Choosing operators to bound an observable: 6 electrons in 5 orbitals of diazirine with its C–H4 and C–H5 bonds stretched to 1.85 Å

Diazirine (CH₂N₂, SMILES C1N=N1, with its heavy atoms numbered from the left), with its C–H4 and C–H5 bonds stretched from 1.08 to 1.85 Å. We keep 6 electrons in 5 atom-centred combinations of RHF/def2-SVP orbitals, and freeze the other 16. They are 1 = sp(N3), 2 = sp(C), 3 = s(H4), 4 = s(H5), 5 = p(C).

Let a_p and b_p remove an up and a down electron from orbital p, and E_pq = a_p†a_q + b_p†b_q. Then H = Σ h_pq E_pq + ½ Σ (pq|rs) (E_pq E_rs − δ_qr E_ps) is defined by these rounded integrals, with h_pq = h_qp and (pq|rs) = (qp|rs) = (rs|pq). Any others are set to zero. That can drop small repulsion integrals, apart from their mean field, which we add to h. With that and the rounding, this H is only a model of the active space. Energies are in millihartree.
h11 = −2355, h22 = −2329, h33 = −1614, h44 = −1614, h55 = −2072, h12 = 4, h13 = −2, h14 = −2, h23 = −100, h24 = −100, h34 = −10, h35 = −69, h45 = 69
(11|11) = 775, (11|22) = 247, (11|33) = 180, (11|44) = 180, (11|55) = 291, (22|22) = 687, (22|33) = 306, (22|44) = 306, (22|55) = 579, (33|33) = 649, (33|44) = 166, (33|55) = 290, (44|44) = 649, (44|55) = 290, (55|55) = 621
(15|15) = 4, (23|23) = 4, (24|24) = 4, (25|25) = 97, (35|35) = 7, (45|45) = 7
(11|12) = −2, (11|13) = 2, (11|14) = 2, (11|34) = −2, (11|35) = −12, (11|45) = 12, (22|12) = −5, (22|23) = −8, (22|24) = −8, (22|34) = 3, (22|35) = −9, (22|45) = 9, (33|13) = −3, (33|15) = −2, (33|23) = −11, (33|25) = 49, (33|34) = 4, (33|35) = 9, (33|45) = 6, (44|14) = −3, (44|15) = 2, (44|24) = −11, (44|25) = −49, (44|34) = 4, (44|35) = −6, (44|45) = −9, (55|12) = −4, (55|23) = −2, (55|24) = −2, (55|35) = −16, (55|45) = 16
(13|15) = −2, (14|15) = 2, (15|25) = −5, (23|35) = 3, (24|45) = −3, (25|35) = 9, (25|45) = 9

E₀ is the lowest energy of this finite-basis H for 6 electrons with total spin 0. ⟨H⟩ is linear in the moments γ_pq = ⟨E_pq⟩ and Γ(pq|rs) = ⟨E_pq E_rs⟩ − δ_qr γ_ps, the spin-free one- and two-electron reduced density matrices (RDMs). As H is real, we can take the state to be real, with γ_pq = γ_qp and Γ(pq|rs) = Γ(rs|pq) = Γ(qp|sr). Minimizing ⟨H⟩ over all values of the moments that meet a chosen set of necessary conditions is a semidefinite program, and gives a lower bound (the variational 2-RDM method, or bootstrap).

Our operators are the excitations E_pq, the triplet excitations M_pq = √6 b_p†a_q, the singlet pairs S_pq = b_q a_p + b_p a_q, the triplet pairs T_pq = √6 a_q a_p, the hole pairs S† and T†, and c_p = √2 a_p and c†. The square roots only clear fractions. Averaging a state over all directions of its spin leaves γ and Γ unchanged, so we always do so, for trial states too. Then γ and Γ determine the averages of our operators' products. Normal ordering gives
⟨E_pq†E_rs⟩ = δ_pr γ_qs + Γ(qp|rs)
⟨M_pq†M_rs⟩ = 3δ_pr γ_qs − Γ(qp|rs) − 2Γ(qs|rp)
⟨S_pq†S_rs⟩ = Γ(pr|qs) + Γ(ps|qr)
For holes, add 2δ_pq w_rs + 2δ_rs w_pq − δ_ps w_rq − δ_rq w_ps to each Γ(pq|rs), where w = δ − γ.

The N-representability conditions that we impose are:
- Sum rules, two for the number of electrons and one for the total spin: Σ γ_pp = 6, Σ_r Γ(pq|rr) = 5γ_pq and Σ_r Γ(pr|rq) = −γ_pq.
- Box bounds: 0 ≤ γ_pp ≤ 2, 0 ≤ Γ(pp|qq) ≤ 4, and any other γ is within ±1 and Γ within ±2.
- ⟨A†A⟩ ≥ 0 for each single operator A above.
- The square O†O has ⟨O†O⟩ ≥ 0 for every real combination O of the operators in a chosen basis, so that their moment matrix ⟨A†B⟩ is positive semidefinite. It has a block for each type of operator, and the constant 1 counts as type E. Complete blocks give the P (S, T), Q (S†, T†) and G (E, M) conditions.

This H is small enough to diagonalize, so we do that first. To make a trial state, we take the main kets of the exact lowest state, and optimize and round their amplitudes. This trial state, which we don't normalize, gives an upper bound. In its kets, pq creates the singlet pair a_p†b_q† + a_q†b_p†, and pp creates a_p†b_p†.
ψ = 100|11 22 34⟩ + 98|11 23 45⟩ − 65|11 22 35⟩ + 65|11 22 45⟩ − 52|11 23 44⟩ − 52|11 24 33⟩ + 49|11 25 34⟩ − 43|11 22 55⟩ − 37|11 23 55⟩ − 37|11 24 55⟩ − 35|11 22 33⟩ − 35|11 22 44⟩ + 30|11 33 45⟩ − 30|11 34 55⟩ − 30|11 35 44⟩ − 25|11 33 44⟩ + 24|11 25 33⟩ − 24|11 25 44⟩ − 13|11 33 55⟩ − 13|11 44 55⟩
Its energy is U ≈ −8328.071, and its correlation energy, counted from the determinant of its most occupied natural orbitals, is 78. The orbitals hold 2.00, 1.37, 0.95, 0.95 and 0.74 electrons, each rounded separately. By the gap we mean U minus the lower bound, and by a gain or loss a rise or fall of the lower bound. We also solve with complete blocks beforehand, and use that bound and E₀ to judge our progress and decide when to stop.

We want to bound X = γ55 in the lowest state with this number and spin. It is the number of electrons in orbital 5, and is 0.743 in ψ. That lowest state has ⟨H⟩ ≤ U, so we add that to the conditions, and find the least and the greatest X that they allow. We start from 47 operators, add 7 by a greedy search for the energy's bound, and drop 9 that add little to it. That gives this basis:
Complete blocks: c†
Block E: all but E11, E12, E13, E14, E15, E21, E31, E34, E35, E41 and E52
Block M: M12, M22, M23, M32, M33, M44, M45, M54, M55
Block S: S22, S23, S33, S44, S45, S55
Block S†: S11†, S22†, S23†, S44†, S45†, S55†
Block c: all but c1

We first find the interval that complete blocks allow, so that we can stop if ours gets nearly as narrow. At each step we look for single operators or groups of up to three that would rule out the solution at either end, and shortlist them by cheap estimates that use ψ. We try each candidate by solving for both ends again, and keep the one that narrows the interval most per operator. Those that we show or work through are picked afterwards: the winner, the best for each end and for the energy, and a sample that favours the better ones. We give each with the lowest eigenvalue that its block would have at each end's solution, and with what it would gain for the energy's own lower bound. The ends are rounded outwards, and their rises and falls follow from the rounded ends. Choices are made before rounding, and ties or very near ties are broken arbitrarily. Gains, losses and computed bounds follow from the rounded gaps, so a very small gain or loss shows as zero. Moments, matrix entries, weights and other diagnostics are each rounded from unrounded values, so they can disagree in the last digits, or show as zero when small. Numbers are computed in floating point unless they are called proved. Proved bounds are also rounded outwards, and the proof rounds U up. By the minimizer we mean the optimal moments, taken near their analytic centre if they aren't unique.

Step 1. Now 0.109 ≤ X ≤ 1.462, and the gap is 131.0. We try 24 candidates, and show 7.
The solution with the greatest X has Γ(13|33) = 2 (0.00 in ψ; coefficient −6 in ⟨H⟩, counting every term with this moment), γ33 = 0.82, Γ(11|33) = 1.64, Γ(13|31) = −0.82 and Γ(33|33) = 0.08. For O = M13 + 0.8 M33,
⟨O†O⟩ = [3γ33 − 2Γ(11|33) − Γ(13|31)] + 0.64[3γ33 − 3Γ(33|33)] − 4.8Γ(13|33) = 0.00 + 1.42 − 9.60 = −8.18, against 1.4 in ψ.
add | eigenvalue at the least X | at the greatest | rise of the least X | fall of the greatest | gain for the energy
E11, E13, E14 | −3.9 | −3.6 | 0.132 | 0.140 | 53.1
E13 | −2.5 | −2.7 | 0.059 | 0.068 | 27.8
E15 | −1.4 | −1.1 | 0.016 | 0.022 | 7.7
E41 | −1.6 | −1.4 | 0.036 | 0.040 | 17.5
M11, M13, M31 | −12 | −11 | 0.041 | 0.048 | 20.0
M11, M14 | −8.3 | −8.2 | 0.041 | 0.048 | 20.1
M13 | −6.1 | −5.4 | 0.041 | 0.048 | 20.0
We keep E13, which moves an electron from s(H4) to sp(N3).

Step 2. Now 0.168 ≤ X ≤ 1.394, and the gap is 103.2. We try 23 candidates, and show 7.
The solution with the greatest X has Γ(22|22) = 0.28 (0.87 in ψ) and γ24 = 0.67 (0.58 in ψ; coefficient −200 in ⟨H⟩). For A = S44†, B = S24†, C = S22† and D = S45†,
⟨A†A⟩ = 4 − 4γ44 + 2Γ(44|44) = 1.01
⟨A†B⟩ = −2γ24 + 2Γ(24|44) = −0.84, ⟨B†B⟩ = 2 − γ22 − γ44 + Γ(22|44) + Γ(24|42) = 1.17
⟨A†C⟩ = 2Γ(24|24) = −0.02, ⟨B†C⟩ = −2γ24 + 2Γ(22|24) = −0.70, ⟨C†C⟩ = 4 − 4γ22 + 2Γ(22|22) = 0.69
⟨A†D⟩ = −2γ45 + 2Γ(44|45) = 0.75, ⟨B†D⟩ = −γ25 + Γ(24|45) + Γ(25|44) = −0.25, ⟨C†D⟩ = 2Γ(24|25) = 0.12, ⟨D†D⟩ = 2 − γ44 − γ55 + Γ(44|55) + Γ(45|54) = 0.87
So O = A + 0.9B + 0.8C − 0.6D has ⟨O†O⟩ = −0.58, against 0.17 in ψ.
add | at the least | at the greatest | rise | fall | energy
E14 | −2.1 | −2.1 | 0.073 | 0.072 | 25.3
E52 | −0.16 | −1.0 | 0.017 | 0.073 | 11.9
M11, M14, M41 | −11 | −11 | 0.055 | 0.054 | 20.1
M25 | −0.20 | −0.83 | 0.006 | 0.018 | 4.7
S25 | −1.0 | −0.31 | 0.015 | 0.004 | 4.0
S14† | −5.6 | −5.6 | 0.054 | 0.057 | 20.1
S24† | −0.15 | −0.33 | 0.006 | 0.022 | 1.9
We keep E14, which moves an electron from s(H5) to sp(N3).

Step 3. Now 0.241 ≤ X ≤ 1.322, and the gap is 77.9. We try 31 candidates, and show 7.
The solution with the greatest X has Γ(33|55) = 1.08 (0.58 in ψ), Γ(33|35) = 0.50 (0.26 in ψ; coefficient 18 in ⟨H⟩), γ35 = 0.75 (0.61 in ψ; coefficient −138 in ⟨H⟩), γ33 = 0.88, γ55 = 1.32, Γ(33|33) = 0.10, Γ(35|53) = 0.09, Γ(35|55) = 0.42 and Γ(55|55) = 0.69. For O = E33 − 0.7 E35 − 0.4 E55,
⟨O†O⟩ = [γ33 + Γ(33|33)] + 0.49[γ55 + Γ(35|53)] + 0.16[γ55 + Γ(55|55)] − 1.4[γ35 + Γ(33|35)] − 0.8Γ(33|55) + 0.56Γ(35|55) = 0.98 + 0.69 + 0.32 − 1.75 − 0.86 + 0.24 = −0.38, against 0.21 in ψ.
add | at the least | at the greatest | rise | fall | energy
E35 | −0.53 | −0.47 | 0.047 | 0.069 | 24.6
M15 | −1.8 | −1.9 | 0.006 | 0.008 | 2.4
M25 | −0.24 | −0.70 | 0.008 | 0.016 | 5.4
M34 | −1.7 | −0.59 | 0.010 | 0.010 | 1.9
S25 | −0.88 | −0.17 | 0.018 | 0.004 | 4.1
S12†, S14†, S35† | −1.2 | −1.9 | 0.025 | 0.050 | 9.6
T14†, T34† | −0.94 | −0.0054 | 0.004 | 0.000 | 0.4
We keep E35, which moves an electron from p(C) to s(H4).

Step 4. Now 0.288 ≤ X ≤ 1.253, and the gap is 53.3. We try 29 candidates, and show 10.
The solution with the least X has γ22 = 1.62 (1.37 in ψ) and Γ(22|55) = 0.33 (0.88 in ψ). For A = S22†, B = S25†, C = S45† and D = S55†,
⟨A†A⟩ = 4 − 4γ22 + 2Γ(22|22) = 0.18
⟨A†B⟩ = −2γ25 + 2Γ(22|25) = 0.16, ⟨B†B⟩ = 2 − γ22 − γ55 + Γ(22|55) + Γ(25|52) = 0.18
⟨A†C⟩ = 2Γ(24|25) = −0.07, ⟨B†C⟩ = −γ24 + Γ(24|55) + Γ(25|54) = −0.35, ⟨C†C⟩ = 2 − γ44 − γ55 + Γ(44|55) + Γ(45|54) = 0.98
⟨A†D⟩ = 2Γ(25|25) = −0.61, ⟨B†D⟩ = −2γ25 + 2Γ(25|55) = −0.05, ⟨C†D⟩ = −2γ45 + 2Γ(45|55) = 0.78, ⟨D†D⟩ = 4 − 4γ55 + 2Γ(55|55) = 3.03
So O = A − B − 0.5C + 0.3D has ⟨O†O⟩ = −0.29, against 0.16 in ψ.
add | at the least | at the greatest | rise | fall | energy
E34 | −1.0 | −0.51 | 0.037 | 0.069 | 9.3
E52 | −0.35 | −0.41 | 0.068 | 0.071 | 14.3
M13 | −2.4 | −0.66 | 0.005 | 0.005 | 1.0
M24 | −0.44 | −0.35 | 0.051 | 0.026 | 14.7
M34 | −1.5 | −0.45 | 0.008 | 0.005 | 0.3
M35 | −0.50 | −0.38 | 0.066 | 0.014 | 15.1
S14† | −0.24 | −1.2 | 0.002 | 0.004 | 0.4
S24† | −0.088 | −0.26 | 0.005 | 0.013 | 0.8
S25† | −0.16 | −0.19 | 0.033 | 0.047 | 8.3
T24†, T45† | −0.0042 | −0.22 | 0.000 | 0.007 | 1.5
We keep E52, which moves an electron from sp(C) to p(C).

Step 5. Now 0.356 ≤ X ≤ 1.182, and the gap is 39.0. We try 27 candidates, and show 9.
The solution with the least X has γ55 = 0.36 (0.74 in ψ). For A = M35, B = M45 and C = M33,
⟨A†A⟩ = 3γ55 − 2Γ(33|55) − Γ(35|53) = 0.37
⟨A†B⟩ = −2Γ(34|55) − Γ(35|54) = −0.11, ⟨B†B⟩ = 3γ55 − 2Γ(44|55) − Γ(45|54) = 0.43
⟨A†C⟩ = 3γ35 − 3Γ(33|35) = 0.84, ⟨B†C⟩ = −Γ(33|45) − 2Γ(34|53) = 0.58, ⟨C†C⟩ = 3γ33 − 3Γ(33|33) = 2.38
So O = A + 0.7B − 0.5C has ⟨O†O⟩ = −0.22, against 1.0 in ψ.
add | at the least | at the greatest | rise | fall | energy
M13 | −2.2 | −1.1 | 0.004 | 0.008 | 1.2
M13, M15, M52 | −2.8 | −2.8 | 0.019 | 0.029 | 4.5
M15 | −1.9 | −1.8 | 0.005 | 0.012 | 1.5
M15, M52, M53 | −2.0 | −2.8 | 0.035 | 0.103 | 12.7
M35 | −0.38 | −0.51 | 0.062 | 0.052 | 9.8
S24 | −0.68 | −0.30 | 0.033 | 0.039 | 6.0
S25 | −0.16 | −0.46 | 0.031 | 0.054 | 8.2
S15†, S35† | −1.2 | −0.34 | 0.017 | 0.007 | 0.5
S25† | −0.13 | −0.32 | 0.024 | 0.031 | 3.2
We keep M35, which moves an electron from p(C) to s(H4) and flips its spin.

Step 6. Now 0.418 ≤ X ≤ 1.130, and the gap is 29.18. We try 26 candidates, and show 5.
The solution with the greatest X has γ33 = 0.85 (0.95 in ψ) and Γ(33|55) = 0.85 (0.58 in ψ). For A = M23, B = M53 and C = M33,
⟨A†A⟩ = 3γ33 − 2Γ(22|33) − Γ(23|32) = 0.60
⟨A†B⟩ = −Γ(23|35) − 2Γ(25|33) = −0.42, ⟨B†B⟩ = 3γ33 − 2Γ(33|55) − Γ(35|53) = 0.71
⟨A†C⟩ = −3Γ(23|33) = −0.71, ⟨B†C⟩ = −3Γ(33|35) = −0.79, ⟨C†C⟩ = 3γ33 − 3Γ(33|33) = 2.23
So O = A + B + 0.6C has ⟨O†O⟩ = −0.53, against 0.34 in ψ.
add | at the least | at the greatest | rise | fall | energy
E15 | −0.93 | −1.1 | 0.009 | 0.022 | 2.15
M53 | −0.53 | −0.49 | 0.033 | 0.068 | 8.62
S24 | −0.39 | −0.24 | 0.042 | 0.038 | 6.27
S35 | −0.14 | −0.26 | 0.017 | 0.044 | 6.85
S14† | −0.42 | −1.2 | 0.002 | 0.006 | 0.73
We keep M53, which moves an electron from s(H4) to p(C) and flips its spin.

Step 7. Now 0.451 ≤ X ≤ 1.062, and the gap is 20.56. We try 28 candidates, and show 7.
The solution with the least X has Γ(24|34) = 0.11 (−0.05 in ψ; coefficient 0 in ⟨H⟩) and γ44 = 1.01 (0.95 in ψ). For A = S24†, B = S44† and C = S23†,
⟨A†A⟩ = 2 − γ22 − γ44 + Γ(22|44) + Γ(24|42) = 0.52
⟨A†B⟩ = −2γ24 + 2Γ(24|44) = −0.48, ⟨B†B⟩ = 4 − 4γ44 + 2Γ(44|44) = 0.43
⟨A†C⟩ = −γ34 + Γ(22|34) + Γ(23|42) = 0.29, ⟨B†C⟩ = 2Γ(24|34) = 0.21, ⟨C†C⟩ = 2 − γ22 − γ33 + Γ(22|33) + Γ(23|32) = 0.52
So O = A + B − 0.7C has ⟨O†O⟩ = −0.46, against 0.24 in ψ.
add | at the least | at the greatest | rise | fall | energy
E12 | −0.68 | −0.57 | 0.013 | 0.014 | 1.27
M24 | −0.26 | −0.46 | 0.061 | 0.072 | 8.28
M51 | −0.70 | −0.71 | 0.003 | 0.007 | 0.96
S12 | −0.16 | −0.22 | 0.003 | 0.005 | 0.76
S14, S15 | −1.1 | −0.72 | 0.004 | 0.003 | 0.57
S24 | −0.25 | −0.21 | 0.051 | 0.050 | 6.81
S24† | −0.22 | −0.16 | 0.034 | 0.028 | 4.47
We keep M24, which moves an electron from s(H5) to sp(C) and flips its spin.

Step 8. Now 0.512 ≤ X ≤ 0.990, and the gap is 12.28. We try 25 candidates, and show 8.
The solution with the least X has Γ(15|45) = −0.54 (0.00 in ψ; coefficient 0 in ⟨H⟩) and Γ(15|25) = 0.37 (0.00 in ψ; coefficient −10 in ⟨H⟩). For A = S55, B = S14, C = S15 and D = S12,
⟨A†A⟩ = 2Γ(55|55) = 0.16
⟨A†B⟩ = 2Γ(15|45) = −1.08, ⟨B†B⟩ = Γ(11|44) + Γ(14|41) = 1.00
⟨A†C⟩ = 2Γ(15|55) = −0.45, ⟨B†C⟩ = Γ(11|45) + Γ(14|51) = −0.54, ⟨C†C⟩ = Γ(11|55) + Γ(15|51) = 0.51
⟨A†D⟩ = 2Γ(15|25) = 0.74, ⟨B†D⟩ = Γ(11|24) + Γ(12|41) = 0.56, ⟨C†D⟩ = Γ(11|25) + Γ(12|51) = 0.03, ⟨D†D⟩ = Γ(11|22) + Γ(12|21) = 1.47
So O = A + 0.7B + 0.5C − 0.4D has ⟨O†O⟩ = −2.2, against 0.51 in ψ.
add | at the least | at the greatest | rise | fall | energy
M25 | −0.058 | −0.14 | 0.006 | 0.010 | 0.58
M31 | −0.63 | −0.19 | 0.007 | 0.008 | 0.94
M42 | −0.15 | −0.40 | 0.035 | 0.053 | 4.08
S12, S14 | −1.0 | −1.3 | 0.007 | 0.020 | 1.43
S12, S14, S15 | −1.2 | −1.3 | 0.008 | 0.020 | 1.46
S24 | −0.18 | −0.26 | 0.015 | 0.023 | 1.91
S35 | −0.25 | −0.12 | 0.006 | 0.003 | 0.52
S12† | −0.51 | −1.0 | 0.009 | 0.025 | 1.72
We keep M42, which moves an electron from sp(C) to s(H5) and flips its spin.

Step 9. Now 0.547 ≤ X ≤ 0.937, and the gap is 8.20. We try 26 candidates, and show 10.
The solution with the greatest X has Γ(15|25) = 0.53 (0.00 in ψ; coefficient −10 in ⟨H⟩) and Γ(15|45) = −0.57 (0.00 in ψ; coefficient 0 in ⟨H⟩). For A = E15, B = E52, C = E53 and D = E54,
⟨A†A⟩ = γ55 + Γ(15|51) = 0
⟨A†B⟩ = Γ(15|25) = 0.53, ⟨B†B⟩ = γ22 + Γ(25|52) = 0.60
⟨A†C⟩ = Γ(15|35) = −0.55, ⟨B†C⟩ = γ23 + Γ(25|53) = 0.32, ⟨C†C⟩ = γ33 + Γ(35|53) = 1.09
⟨A†D⟩ = Γ(15|45) = −0.57, ⟨B†D⟩ = γ24 + Γ(25|54) = 0.34, ⟨C†D⟩ = γ34 + Γ(35|54) = −0.58, ⟨D†D⟩ = γ44 + Γ(45|54) = 1.10
So O = A − 0.6B + 0.5C + 0.5D has ⟨O†O⟩ = −1.7, against 0.13 in ψ.
add | at the least | at the greatest | rise | fall | energy
E12 | −0.93 | −0.39 | 0.013 | 0.022 | 1.39
E15 | −1.1 | −1.2 | 0.019 | 0.034 | 2.04
E21 | −0.92 | −0.34 | 0.012 | 0.022 | 1.37
M13 | −1.5 | −1.1 | 0.013 | 0.019 | 1.25
M14 | −0.59 | −0.71 | 0.007 | 0.015 | 0.87
M51 | −0.75 | −0.68 | 0.008 | 0.015 | 0.99
S12, S13, S14 | −1.3 | −1.6 | 0.010 | 0.024 | 1.42
S24 | −0.14 | −0.043 | 0.007 | 0.002 | 0.34
S35† | −0.11 | −0.047 | 0.020 | 0.006 | 0.96
T12†, T35†, T45† | −0.22 | −0.54 | 0.002 | 0.014 | 0.65
We keep E15, which moves an electron from p(C) to sp(N3).

Step 10. Now 0.566 ≤ X ≤ 0.903, and the gap is 6.16. We try 24 candidates, and show 7.
The solution with the least X has γ55 = 0.57 (0.74 in ψ) and Γ(23|55) = 0.34 (0.48 in ψ; coefficient −4 in ⟨H⟩). For A = M35, B = M33, C = M25 and D = M32,
⟨A†A⟩ = 3γ55 − 2Γ(33|55) − Γ(35|53) = 0.661
⟨A†B⟩ = 3γ35 − 3Γ(33|35) = 0.945, ⟨B†B⟩ = 3γ33 − 3Γ(33|33) = 2.25
⟨A†C⟩ = −2Γ(23|55) − Γ(25|53) = −0.503, ⟨B†C⟩ = −2Γ(23|35) − Γ(25|33) = −0.995, ⟨C†C⟩ = 3γ55 − 2Γ(22|55) − Γ(25|52) = 0.71
⟨A†D⟩ = 3γ25 − Γ(23|35) − 2Γ(25|33) = −0.337, ⟨B†D⟩ = 3γ23 − 3Γ(23|33) = 0.760, ⟨C†D⟩ = −3Γ(23|25) = 0.21, ⟨D†D⟩ = 3γ22 − 2Γ(22|33) − Γ(23|32) = 1.98
So O = A − 0.9B − 0.7C + 0.6D has ⟨O†O⟩ = −0.11, against 0.25 in ψ.
add | at the least | at the greatest | rise | fall | energy
E12 | −0.10 | −0.14 | 0.011 | 0.014 | 0.87
M25 | −0.10 | −0.081 | 0.020 | 0.010 | 1.30
M34 | −0.45 | −0.17 | 0.010 | 0.004 | 0.69
M43 | −0.27 | −0.12 | 0.009 | 0.007 | 0.78
S24 | −0.13 | −0.052 | 0.008 | 0.003 | 0.38
S35 | −0.12 | −0.086 | 0.005 | 0.004 | 0.42
S12† | −0.057 | −0.059 | 0.005 | 0.006 | 0.43
We keep M25, which moves an electron from p(C) to sp(C) and flips its spin.

Step 11. Now 0.586 ≤ X ≤ 0.893, and the gap is 4.86. We try 23 candidates, and show 10.
The solution with the least X has Γ(12|21) = −1.458 (−1.37 in ψ; coefficient 0 in ⟨H⟩), Γ(12|23) = −0.126 (0.00 in ψ; coefficient 0 in ⟨H⟩), Γ(12|55) = 0.077 (0.00 in ψ; coefficient −8 in ⟨H⟩), γ22 = 1.458, γ55 = 0.59, Γ(23|32) = −0.29, Γ(23|55) = 0.36 and Γ(55|55) = 0.12. For O = E12 + 0.2 E32 − 0.2 E55,
⟨O†O⟩ = [γ22 + Γ(12|21)] + 0.04[γ22 + Γ(23|32)] + 0.04[γ55 + Γ(55|55)] + 0.4Γ(12|23) − 0.4Γ(12|55) − 0.08Γ(23|55) = 0.000 + 0.047 + 0.028 − 0.050 − 0.031 − 0.029 = −0.035, against 0.048 in ψ.
add | at the least | at the greatest | rise | fall | energy
E12 | −0.091 | −0.13 | 0.012 | 0.013 | 0.74
E21 | −0.053 | −0.066 | 0.011 | 0.012 | 0.68
M15 | −0.21 | −0.24 | 0.007 | 0.009 | 0.46
M21 | −0.029 | −0.030 | 0.006 | 0.007 | 0.37
S13 | −0.0093 | −0.014 | 0.001 | 0.001 | 0.07
S24 | −0.024 | −0.013 | 0.004 | 0.001 | 0.07
S25 | −0.029 | −0.018 | 0.003 | 0.001 | 0.04
S35 | −0.12 | −0.086 | 0.005 | 0.005 | 0.30
S24†, S33† | −0.10 | −0.013 | 0.009 | 0.001 | 0.22
T12†, T23†, T24† | −0.085 | −0.11 | 0.002 | 0.003 | 0.15
We keep E12, which moves an electron from sp(C) to sp(N3).

Step 12. Now 0.598 ≤ X ≤ 0.880, and the gap is 4.12. We try 24 candidates, and show 8.
The solution with the greatest X has Γ(34|54) = −0.04 (0.05 in ψ; coefficient 0 in ⟨H⟩) and Γ(35|55) = 0.28 (0.22 in ψ; coefficient −32 in ⟨H⟩). For A = S55, B = S44, C = S35 and D = S22,
⟨A†A⟩ = 2Γ(55|55) = 0.48
⟨A†B⟩ = 2Γ(45|45) = 0.231, ⟨B†B⟩ = 2Γ(44|44) = 0.39
⟨A†C⟩ = 2Γ(35|55) = 0.554, ⟨B†C⟩ = 2Γ(34|54) = −0.08, ⟨C†C⟩ = Γ(33|55) + Γ(35|53) = 0.88
⟨A†D⟩ = 2Γ(25|25) = −0.20, ⟨B†D⟩ = 2Γ(24|24) = 0.19, ⟨C†D⟩ = 2Γ(23|25) = −0.04, ⟨D†D⟩ = 2Γ(22|22) = 1.42
So O = A − 0.7B − 0.6C + 0.2D has ⟨O†O⟩ = −0.13, against 0.032 in ψ.
add | at the least | at the greatest | rise | fall | energy
E34 | −0.065 | −0.072 | 0.012 | 0.012 | 0.76
M14 | −0.021 | −0.027 | 0.000 | 0.001 | 0.02
M34 | −0.21 | −0.13 | 0.006 | 0.006 | 0.37
M34, M43 | −0.28 | −0.21 | 0.013 | 0.011 | 0.70
M43 | −0.14 | −0.12 | 0.010 | 0.009 | 0.59
S35 | −0.11 | −0.093 | 0.004 | 0.006 | 0.31
S25† | −0.010 | −0.0047 | 0.004 | 0.000 | 0.09
S33† | −0.012 | −0.0052 | 0.002 | 0.000 | 0.03
We keep E34, which moves an electron from s(H5) to s(H4).

Step 13. Now 0.610 ≤ X ≤ 0.868, and the gap is 3.36. We try 21 candidates, and show 8.
The solution with the least X has Γ(13|15) = 0.029 (0.000 in ψ; coefficient −4 in ⟨H⟩). For A = S11†, B = S23† and C = S35†,
⟨A†A⟩ = 4 − 4γ11 + 2Γ(11|11) = 0.0001
⟨A†B⟩ = 2Γ(12|13) = 0.000, ⟨B†B⟩ = 2 − γ22 − γ33 + Γ(22|33) + Γ(23|32) = 0.61
⟨A†C⟩ = 2Γ(13|15) = 0.058, ⟨B†C⟩ = −γ25 + Γ(23|35) + Γ(25|33) = 0.44, ⟨C†C⟩ = 2 − γ33 − γ55 + Γ(33|55) + Γ(35|53) = 1.04
So O = A + 0.1B − 0.1C has ⟨O†O⟩ = −0.0038, against 0.0085 in ψ.
add | at the least | at the greatest | rise | fall | energy
M41 | −0.0010 | −0.0015 | 0.001 | 0.001 | 0.03
M51 | −0.00086 | −0.0015 | 0.001 | 0.001 | 0.03
S25 | −0.021 | −0.0083 | 0.004 | 0.001 | 0.10
S34 | −0.020 | −0.015 | 0.002 | 0.003 | 0.09
S35 | −0.012 | −0.023 | 0.002 | 0.007 | 0.20
S35† | −0.045 | −0.029 | 0.009 | 0.006 | 0.35
T13†, T14†, T15† | −0.0049 | −0.0074 | 0.002 | 0.002 | 0.09
T14†, T15† | −0.0012 | −0.0049 | 0.000 | 0.002 | 0.04
We keep S35†, which puts a singlet pair into s(H4) and p(C).

Step 14. Now 0.619 ≤ X ≤ 0.862, and the gap is 3.01. We try 24 candidates, and show 9.
The solution with the least X has γ55 = 0.62 (0.74 in ψ) and Γ(11|44) = 1.93 (1.89 in ψ). For A = M14, B = M45, C = M44 and D = M42,
⟨A†A⟩ = 3γ44 − 2Γ(11|44) − Γ(14|41) = 0.001
⟨A†B⟩ = −3Γ(14|54) = 0.023, ⟨B†B⟩ = 3γ55 − 2Γ(44|55) − Γ(45|54) = 0.728
⟨A†C⟩ = −3Γ(14|44) = −0.028, ⟨B†C⟩ = 3γ45 − 3Γ(44|45) = −0.964, ⟨C†C⟩ = 3γ44 − 3Γ(44|44) = 2.22
⟨A†D⟩ = −3Γ(14|24) = −0.045, ⟨B†D⟩ = 3γ25 − Γ(24|45) − 2Γ(25|44) = 0.336, ⟨C†D⟩ = 3γ24 − 3Γ(24|44) = 0.83, ⟨D†D⟩ = 3γ22 − 2Γ(22|44) − Γ(24|42) = 2.01
So O = A − 0.5B − 0.3C + 0.2D has ⟨O†O⟩ = −0.017, against 0.0085 in ψ.
add | at the least | at the greatest | rise | fall | energy
M14 | −0.020 | −0.022 | 0.000 | 0.000 | 0.02
M41 | −0.0011 | −0.0016 | 0.000 | 0.000 | 0.03
M43 | −0.016 | −0.023 | 0.001 | 0.001 | 0.07
M52 | −0.0039 | −0.036 | 0.001 | 0.005 | 0.12
S24, S35 | −0.047 | −0.040 | 0.004 | 0.012 | 0.41
S35 | −0.0056 | −0.024 | 0.000 | 0.006 | 0.13
S24†, S33† | −0.047 | −0.061 | 0.005 | 0.006 | 0.30
S25† | −0.015 | −0.012 | 0.003 | 0.001 | 0.13
T13†, T14† | −0.0025 | −0.0021 | 0.000 | 0.000 | 0.01
We keep S24 and S35.

Step 15. Now 0.623 ≤ X ≤ 0.850, and the gap is 2.598. We try 24 candidates, and show 8.
The solution with the least X has Γ(34|44) = −0.14 (−0.10 in ψ; coefficient 8 in ⟨H⟩) and Γ(24|42) = −0.26 (−0.16 in ψ; coefficient 4 in ⟨H⟩). For A = S44, B = S24, C = S34 and D = S22,
⟨A†A⟩ = 2Γ(44|44) = 0.4604
⟨A†B⟩ = 2Γ(24|44) = 0.5639, ⟨B†B⟩ = Γ(22|44) + Γ(24|42) = 1.024
⟨A†C⟩ = 2Γ(34|44) = −0.289, ⟨B†C⟩ = Γ(23|44) + Γ(24|43) = 0.058, ⟨C†C⟩ = Γ(33|44) + Γ(34|43) = 0.782
⟨A†D⟩ = 2Γ(24|24) = 0.168, ⟨B†D⟩ = 2Γ(22|24) = 0.850, ⟨C†D⟩ = 2Γ(23|24) = 0.319, ⟨D†D⟩ = 2Γ(22|22) = 1.96
So O = A − 0.7B + 0.4C + 0.16D has ⟨O†O⟩ = −0.011, against 0.018 in ψ.
add | at the least | at the greatest | rise | fall | energy
M15 | −0.0063 | −0.0061 | 0.001 | 0.000 | 0.012
M34 | −0.0017 | −0.0020 | 0.001 | 0.000 | 0.032
M52 | −0.0030 | −0.028 | 0.001 | 0.005 | 0.085
S34 | −0.013 | −0.0062 | 0.004 | 0.002 | 0.114
S24†, S33† | −0.032 | −0.042 | 0.003 | 0.004 | 0.147
S25† | −0.0089 | −0.010 | 0.003 | 0.002 | 0.126
T24, T35, T45 | 0.014 | −0.022 | 0.000 | 0.001 | 0.000
T23†, T24†, T35† | 0.013 | −0.025 | 0.000 | 0.001 | 0.000
We keep M52, which moves an electron from sp(C) to p(C) and flips its spin.

Step 16. Now 0.624 ≤ X ≤ 0.845, and the gap is 2.513. We try 24 candidates, and show 9.
add | at the least | at the greatest | rise | fall | energy
M31 | −0.00086 | −0.0014 | 0.001 | 0.001 | 0.025
S14 | −0.00068 | −0.00080 | 0.001 | 0.000 | 0.008
S34 | −0.011 | −0.0059 | 0.003 | 0.002 | 0.097
S12† | −0.0095 | −0.0073 | 0.001 | 0.001 | 0.029
S24† | −0.0078 | −0.013 | 0.002 | 0.003 | 0.079
S25† | −0.0076 | −0.0056 | 0.003 | 0.002 | 0.075
S33† | −0.014 | −0.022 | 0.002 | 0.001 | 0.048
T24, T35, T45 | 0.014 | −0.027 | 0.000 | 0.001 | 0.000
T13†, T14† | −0.0020 | −0.0033 | 0.001 | 0.001 | 0.036
We keep S34, which takes a singlet pair from s(H4) and s(H5).

Step 17. Now 0.627 ≤ X ≤ 0.843, and the gap is 2.416. We try 24 candidates, and show 6.
add | at the least | at the greatest | rise | fall | energy
M14 | −0.014 | −0.016 | 0.001 | 0.001 | 0.019
M34 | −0.0025 | −0.012 | 0.001 | 0.002 | 0.070
S12†, S24†, S33† | −0.031 | −0.040 | 0.003 | 0.004 | 0.136
S24† | −0.0055 | −0.013 | 0.001 | 0.003 | 0.074
T13†, T14† | −0.0016 | −0.0033 | 0.001 | 0.001 | 0.025
T23†, T24†, T45† | 0.011 | −0.029 | 0.000 | 0.002 | 0.000
We keep S24†, which puts a singlet pair into sp(C) and s(H5).

Step 18. Now 0.628 ≤ X ≤ 0.840, and the gap is 2.342. We try 23 candidates, and show 6.
add | at the least | at the greatest | rise | fall | energy
M15 | −0.0060 | −0.0069 | 0.001 | 0.000 | 0.011
M43 | −0.0047 | −0.0088 | 0.001 | 0.002 | 0.065
S25† | −0.0048 | −0.0055 | 0.002 | 0.002 | 0.036
T13†, T14† | −0.0012 | −0.0035 | 0.001 | 0.001 | 0.024
T13†, T15† | −0.00044 | −0.0017 | 0.001 | 0.001 | 0.012
T23†, T24†, T45† | 0.012 | −0.034 | 0.000 | 0.002 | 0.000
We keep S25†, which puts a singlet pair into sp(C) and p(C).

Step 19. Now 0.630 ≤ X ≤ 0.838, and the gap is 2.306. We try 22 candidates, and show 7.
add | at the least | at the greatest | rise | fall | energy
M13 | −0.015 | −0.016 | 0.001 | 0.000 | 0.042
M14 | −0.015 | −0.015 | 0.001 | 0.000 | 0.037
M34 | −0.0016 | −0.010 | 0.000 | 0.001 | 0.067
M43 | −0.0034 | −0.011 | 0.001 | 0.002 | 0.069
S15† | −0.0065 | −0.0058 | 0.000 | 0.000 | 0.011
T12†, T14† | −0.00092 | −0.0010 | 0.000 | 0.000 | 0.007
T14†, T15† | −0.0010 | −0.0015 | 0.000 | 0.000 | 0.011
We keep M43, which moves an electron from s(H4) to s(H5) and flips its spin.

Step 20. Now 0.631 ≤ X ≤ 0.836, and the gap is 2.237. We try 23 candidates, and show 7.
add | at the least | at the greatest | rise | fall | energy
M34 | −0.0016 | −0.020 | 0.000 | 0.001 | 0.056
M14 | −0.015 | −0.015 | 0.001 | 0.000 | 0.049
S25 | −0.0010 | −0.0018 | 0.000 | 0.000 | 0.001
S12†, S33† | −0.022 | −0.029 | 0.001 | 0.001 | 0.055
S15† | −0.0067 | −0.0053 | 0.000 | 0.000 | 0.013
S33† | −0.010 | −0.020 | 0.000 | 0.000 | 0.013
T12†, T14† | −0.0010 | −0.00081 | 0.000 | 0.000 | 0.011
We keep M34, which moves an electron from s(H5) to s(H4) and flips its spin.

We have added 21 operators. We stop here, because little is left to gain in this way. A greedy search for the energy's bound, in which we allow larger groups, would have added E12, E13, E14, E15, E34, E35, E52, M13, M24, M25, M34, M35, M42, M43, M52, M53, S24, S35, S24†, S25† and S35† instead.
basis | least X | greatest X | energy's gap
chosen for X | 0.631 | 0.835 | 2.181
chosen for the energy | 0.631 | 0.835 | 2.176
complete | 0.638 | 0.827 | 2.012

For a proof, we bound H + fX from below with our basis, where 1/|f| is about the multiplier of the energy condition at each end. The certificates, rounded to rational numbers and verified in exact arithmetic, prove that in every state with this number and spin:
⟨H⟩ + 44X ≥ −8300.29, so ⟨H⟩ ≤ −8328.07 gives X ≥ 0.631.
⟨H⟩ − 42X ≥ −8363.11, so ⟨H⟩ ≤ −8328.07 gives X ≤ 0.835.
So we have proved 0.631 ≤ X ≤ 0.835 in the lowest state of this H with this number and spin. The exact state from our earlier diagonalization has X ≈ 0.741.